A local average in the hard-core lattice gas on the honeycomb lattice with third neighbours

The infinite honeycomb lattice with third neighbours has sites A and B in each cell (x,y). The bonds are A–B, A–B(−1,0), A–B(0,−1), A–B(−1,−1), A–B(−1,1), A–B(1,−1) and their translates, where a bare letter means cell 0. Each site holds n = 0 or 1 particles. The Boltzmann weight has a factor (1 − nᵢnⱼ) for each bond and (2/3)^nᵢ for each site. Bound ⟨nᵢ⟩ on site A, averaged over the lattice's symmetries, in any periodic Gibbs state.

Bounds are rounded outwards (lower ones down, upper ones up), and the gaps between them come from the printed numbers.

Averaging over lattice symmetries keeps a state Gibbs. In a Gibbs state any finite set of free sites has Boltzmann probabilities given its boundary (the Dobrushin–Lanford–Ruelle equations), but the boundary's distribution is unknown. So any quantity's average lies between its least and greatest conditional mean, and terms that average to zero by symmetry may be added to it first. The tables give these conditional means, with one boundary state for each distinct row of means, and in each ⟨X⟩ is the wanted average. Boundary states that break an exclusion, or leave the free sites no allowed state, cannot occur and are left out.

Let site 0 = A be free, with the boundary 1 = B, 2 = B(−1,0), 3 = B(0,−1), 4 = B(−1,−1), 5 = B(−1,1), 6 = B(1,−1). Take X = n₀ and Y = (n₁ + n₂ + n₃ + n₄ + n₅ + n₆)/6. By symmetry ⟨X⟩ = ⟨Y⟩.
boundary | odds 0:1 | X | Y | X − (7/10)(X − Y) | X − (2/7)(X − Y)
000000 | 3:2 | 2/5 | 0 | 0.120 | 2/7
000001 | 1:0 | 0 | 1/6 | 7/60 | 0.048
000011 | 1:0 | 0 | 1/3 | 0.233 | 0.095
000111 | 1:0 | 0 | 1/2 | 0.350 | 0.143
001111 | 1:0 | 0 | 2/3 | 0.467 | 0.190
011111 | 1:0 | 0 | 5/6 | 0.583 | 0.238
111111 | 1:0 | 0 | 1 | 0.700 | 2/7
X − (7/10)(X − Y) is least at 000001, so ⟨X⟩ ≥ 7/60. X − (2/7)(X − Y) is greatest at 000000 and 111111, so ⟨X⟩ ≤ 2/7.

Using every such identity gives a linear program for the boundary states' probabilities. Each row below adds one set of free sites, which replaces any that it contains. Gaps are relative to |⟨nᵢ⟩|, which is 0.175 at the last row's midpoint.
region added | unknowns | ⟨nᵢ⟩ ≥ | ⟨nᵢ⟩ ≤ | gap | time
each single site | 20 | 0.117 | 0.286 | 97% | <0.01 s
B(−1,−1), A | 128 | 0.117 | 0.207 | 51% | 0.02 s
B(−1,0), A | 188 | 0.117 | 0.205 | 50% | 0.06 s
B(0,−1), A(1,−1), A | 439 | 0.143 | 0.205 | 35% | 0.3 s
B(−1,0), A, A(0,1) | 1,431 | 0.153 | 0.201 | 27% | 8 s
A, B, A(1,0), A(0,1) | 1,320 | 0.153 | 0.201 | 27% | 4 s
B(0,−1), B(−1,0), A, B, A(1,0), A(0,1) | 947 | 0.154 | 0.195 | 23% | 2 s

In row 4, the range is [0.000, 0.401] from one region and its own symmetries alone, [0.121, 0.225] with identities between single sites and [0.137, 0.210] with those between pairs. The largest shifts, in total variation, that each neighbour alone can cause in a site's distribution sum to as much as 6×2/5 = 2.40, so Dobrushin's criterion does not apply. With the weight (2/3)^(nᵢ) changed to w^(nᵢ), row 4 gives [0.113, 0.138] at w = 1/3, [0.131, 0.175] at w = 1/2, [0.150, 0.226] at w = 4/5 and [0.153, 0.237] at w = 7/8.